Quantum Max Cut on a graph with 7 vertices and 14 edges

On 7 qubits, hᵢⱼ = (1 − SWAPᵢⱼ)/2 projects on a singlet. Bound the top eigenvalue λ of Σ hᵢⱼ over the 14 edges 1–2, 1–7, 2–3, 2–4, 2–5, 2–7, 3–4, 3–5, 4–5, 4–6, 4–7, 5–6, 5–7, 6–7.

Bounds are rounded outwards (lower ones down, upper ones up). Percentages come from the printed bounds, and the share of λ that the matching achieves is rounded down.

Any state's score bounds λ from below. A maximum cut, {1,4,5} | {2,3,6,7}, misses 2–3, 2–7, 4–5, 6–7, and scores 10/2 as a product state. Singlets on the matching 1–2, 3–5, 4–6 leave 1/4 on the other edges, and score 3 + 11/4 = 5.75.

From above, a star of d edges has Σh ≤ (d+1)/2, so the positive parts of 2⟨h⟩ − 1 form a fractional matching. Its dual, yᵢ + yⱼ ≥ 1 with y = 1/2 on every vertex, gives λ ≤ (14 + 3.5)/2 = 8.75.

Squares of Hermitian operators are nonnegative, and expand by h² = h and {hᵢⱼ, hᵢₖ} = (hᵢⱼ + hᵢₖ − hⱼₖ)/2. Images are under the 4 symmetries generated by (4 5) and (2 7)(3 6).
  (7 − 3(h₂₄ + h₃₄ + h₄₆ + h₄₇) − 4h₄₅)² = 49 − 13.5(h₂₄ + h₃₄ + h₄₆ + h₄₇) − 16h₄₅ − 4.5(h₂₃ + h₂₆ + h₂₇ + h₃₆ + h₃₇ + h₆₇) − 6(h₂₅ + h₃₅ + h₅₆ + h₅₇), weight 4, 2 images
  (3 − 2(h₁₂ + h₁₇ + h₂₇))² = 9 − 6(h₁₂ + h₁₇ + h₂₇), weight 20
  (3 − 2(h₂₃ + h₂₄ + h₃₄))² = 9 − 6(h₂₃ + h₂₄ + h₃₄), weight 7, 4 images
The weighted sum is ≥ 0, with constant 2×4×49 + 20×9 + 4×7×9 = 824. Dropping non-edges, each coefficient of −h should reach 120:
  1–2, 1–7: 20×6 = 120
  2–3, 6–7: 2×4×4.5 + 2×7×6 = 120
  2–4, 2–5, 4–7, 5–7: 4×13.5 + 4×6 + 7×6 = 120
  2–7: 2×4×4.5 + 20×6 = 156
  3–4, 3–5, 4–6, 5–6: 4×13.5 + 4×6 + 7×6 = 120
  4–5: 2×4×16 = 128
So λ ≤ 824/120 < 6.8667.

Diagonalization certifies 6.48533 ≤ λ ≤ 6.48534. Measured from the lower end, the stars are 35% off and these squares 5.9%. At level k of a hierarchy, a semidefinite program finds the best sum of squares of degree-k polynomials in Paulis or swaps:
  Pauli level 1 (10 moments): λ ≤ 8.1542, 26% off
  swap level 1 (47 moments): λ ≤ 6.5917, 1.6% off
  Pauli level 2 (47 moments): λ ≤ 6.5218, 0.56% off
  swap level 2 (81 moments, 0.4 s): λ ≤ 6.48534, <0.001% off

Uncertified ⟨h⟩ at swap level 1 (in brackets, the top eigenstate), for one edge of each symmetry class: 0.71 (0.75) on 1–2, 0.27 (0.10) on 2–3, 0.53 (0.58) on 2–4, 0.08 (0.001) on 2–7, 0.59 (0.62) on 3–4, 0.06 (0.00) on 4–5. The relaxation puts 7.629 on the 21 pairs within {1…7}, where a total spin ≥ 1/2 allows (7 − 1)(7 + 3)/8 = 7.5. That constraint alone gives 6.5457, closing 43% of the gap.

Total spin 7/2 scores 0. For each lower total spin S, the top eigenvalue, and its bound from swap level 1 with ⟨hS²⟩ = S(S+1)⟨h⟩ imposed:
  S = 5/2, irrep [6,1], dimension 7 − 1 = 6: x/2 ≈ 3.196, where x³ − 13x² + 51x − 56 = 0; bound 3.196
  S = 3/2, irrep [5,2], dimension 21 − 7 = 14: 5.372; bound 5.387
  S = 1/2, irrep [4,3], dimension 35 − 21 = 14: 6.485; bound 6.505
Only S = 1/2 has a bound reaching λ.

By the printed squares alone, the matching achieves 5.75/6.8667 ≥ 83.7% of λ.